Quantum Max Cut on a graph with 12 vertices and 18 edges

On 12 qubits, hᵢⱼ = (1 − SWAPᵢⱼ)/2 projects on a singlet. Bound the top eigenvalue λ of Σ hᵢⱼ over the 18 edges 1–2, 1–6, 2–3, 3–4, 3–11, 4–5, 4–9, 4–10, 5–6, 5–12, 6–7, 7–8, 7–12, 8–9, 9–10, 9–11, 10–11, 11–12.

Bounds are rounded outwards (lower ones down, upper ones up). Percentages come from the printed bounds, and the share of λ that the matching achieves is rounded down.

Any state's score bounds λ from below. A maximum cut, {1,3,5,7,9,10} | {2,4,6,8,11,12}, misses 9–10, 11–12, and scores 16/2 as a product state. Singlets on the matching 1–6, 2–3, 4–10, 5–12, 7–8, 9–11 leave 1/4 on the other edges, and score 6 + 12/4 = 9.

From above, a star of d edges has Σh ≤ (d+1)/2, so the positive parts of 2⟨h⟩ − 1 form a fractional matching. Its dual, yᵢ + yⱼ ≥ 1 with y = 1/2 on every vertex, gives λ ≤ (18 + 6)/2 = 12.

Squares of Hermitian operators are nonnegative, and expand by h² = h and {hᵢⱼ, hᵢₖ} = (hᵢⱼ + hᵢₖ − hⱼₖ)/2.
  (3 − 2(h₁,₂ + h₁,₆))² = 9 − 6(h₁,₂ + h₁,₆) − 2h₂,₆, weight 6
  (3 − 2(h₁,₂ + h₂,₃))² = 9 − 6(h₁,₂ + h₂,₃) − 2h₁,₃, weight 8
  (2 − (h₂,₃ + h₃,₄ + h₃,₁₁))² = 4 − 2(h₂,₃ + h₃,₄ + h₃,₁₁) − 0.5(h₂,₄ + h₂,₁₁ + h₄,₁₁), weight 18
  (8 − 3(h₃,₄ + h₄,₅ + h₄,₉) − 4h₄,₁₀)² = 64 − 24(h₃,₄ + h₄,₅ + h₄,₉) − 30h₄,₁₀ − 4.5(h₃,₅ + h₃,₉ + h₅,₉) − 6(h₃,₁₀ + h₅,₁₀ + h₉,₁₀), weight 2
  (2 − (h₄,₅ + h₅,₆ + h₅,₁₂))² = 4 − 2(h₄,₅ + h₅,₆ + h₅,₁₂) − 0.5(h₄,₆ + h₄,₁₂ + h₆,₁₂), weight 18
  (2 − (h₁,₆ + h₅,₆ + h₆,₇))² = 4 − 2(h₁,₆ + h₅,₆ + h₆,₇) − 0.5(h₁,₅ + h₁,₇ + h₅,₇), weight 24
  (2 − (h₆,₇ + h₇,₈ + h₇,₁₂))² = 4 − 2(h₆,₇ + h₇,₈ + h₇,₁₂) − 0.5(h₆,₈ + h₆,₁₂ + h₈,₁₂), weight 18
  (5 − 3h₇,₈ − 4h₈,₉)² = 25 − 15h₇,₈ − 18h₈,₉ − 6h₇,₉, weight 3
  (5 − 2(h₄,₉ + h₉,₁₀ + h₉,₁₁) − 3h₈,₉)² = 25 − 9(h₄,₉ + h₉,₁₀ + h₉,₁₁) − 12h₈,₉ − 3(h₄,₈ + h₈,₁₀ + h₈,₁₁) − 2(h₄,₁₀ + h₄,₁₁ + h₁₀,₁₁), weight 2
  (6 − 3(h₃,₁₁ + h₁₀,₁₁) − 2(h₉,₁₁ + h₁₁,₁₂))² = 36 − 16.5(h₃,₁₁ + h₁₀,₁₁) − 12(h₉,₁₁ + h₁₁,₁₂) − 3(h₃,₉ + h₃,₁₂ + h₉,₁₀ + h₁₀,₁₂) − 4.5h₃,₁₀ − 2h₉,₁₂, weight 3
  (2 − (h₅,₁₂ + h₇,₁₂ + h₁₁,₁₂))² = 4 − 2(h₅,₁₂ + h₇,₁₂ + h₁₁,₁₂) − 0.5(h₅,₇ + h₅,₁₁ + h₇,₁₁), weight 24
  (3 − 2(h₄,₉ + h₄,₁₀ + h₉,₁₀))² = 9 − 6(h₄,₉ + h₄,₁₀ + h₉,₁₀), weight 3
  (3 − 2(h₉,₁₀ + h₉,₁₁ + h₁₀,₁₁))² = 9 − 6(h₉,₁₀ + h₉,₁₁ + h₁₀,₁₁), weight 5
The weighted sum is ≥ 0, with constant 6×9 + 8×9 + 18×4 + 2×64 + 18×4 + 24×4 + 18×4 + 3×25 + 2×25 + 3×36 + 24×4 + 3×9 + 5×9 = 967. Dropping non-edges, each coefficient of −h should reach 84:
  1–2: 6×6 + 8×6 = 84
  1–6: 6×6 + 24×2 = 84
  2–3: 8×6 + 18×2 = 84
  3–4: 18×2 + 2×24 = 84
  3–11: 18×2 + 3×16.5 = 85.5
  4–5: 2×24 + 18×2 = 84
  4–9: 2×24 + 2×9 + 3×6 = 84
  4–10: 2×30 + 2×2 + 3×6 = 82, short by 2
  5–6: 18×2 + 24×2 = 84
  5–12: 18×2 + 24×2 = 84
  6–7: 24×2 + 18×2 = 84
  7–8: 18×2 + 3×15 = 81, short by 3
  7–12: 18×2 + 24×2 = 84
  8–9: 3×18 + 2×12 = 78, short by 6
  9–10: 2×6 + 2×9 + 3×3 + 3×6 + 5×6 = 87
  9–11: 2×9 + 3×12 + 5×6 = 84
  10–11: 2×2 + 3×16.5 + 5×6 = 83.5, short by 0.5
  11–12: 3×12 + 24×2 = 84
Since h ≤ 1, λ ≤ (967 + 11.5)/84 < 11.6489.

Diagonalization certifies 10.6184 ≤ λ ≤ 10.6185. Measured from the lower end, the stars are 13% off and these squares 9.7%. At level k of a hierarchy, a semidefinite program finds the best sum of squares of degree-k polynomials in Paulis or swaps:
  Pauli level 1 (66 moments): λ ≤ 15.2382, 44% off
  swap level 1 (1551 moments, 1 s): λ ≤ 10.8671, 2.3% off
  Pauli level 2 (1551 moments, 2 s): λ ≤ 10.6870, 0.65% off

Uncertified ⟨h⟩ at swap level 1 (in brackets, the top eigenstate): 0.75 (0.78) on 1–2, 0.66 (0.61) on 1–6, 0.67 (0.62) on 2–3, 0.62 (0.65) on 3–4, 0.61 (0.61) on 3–11, 0.54 (0.48) on 4–5, 0.53 (0.52) on 4–9, 0.58 (0.63) on 4–10, 0.66 (0.65) on 5–6, 0.68 (0.72) on 5–12, 0.60 (0.62) on 6–7, 0.61 (0.55) on 7–8, 0.70 (0.72) on 7–12, 0.78 (0.83) on 8–9, 0.28 (0.14) on 9–10, 0.41 (0.41) on 9–11, 0.73 (0.81) on 10–11, 0.45 (0.28) on 11–12. The relaxation puts 17.530 on the 55 pairs within {1…9,11,12}, where a total spin ≥ 1/2 allows (11 − 1)(11 + 3)/8 = 17.5. That constraint alone gains almost nothing.

By the printed squares alone, the matching achieves 9/11.6489 ≥ 77.2% of λ.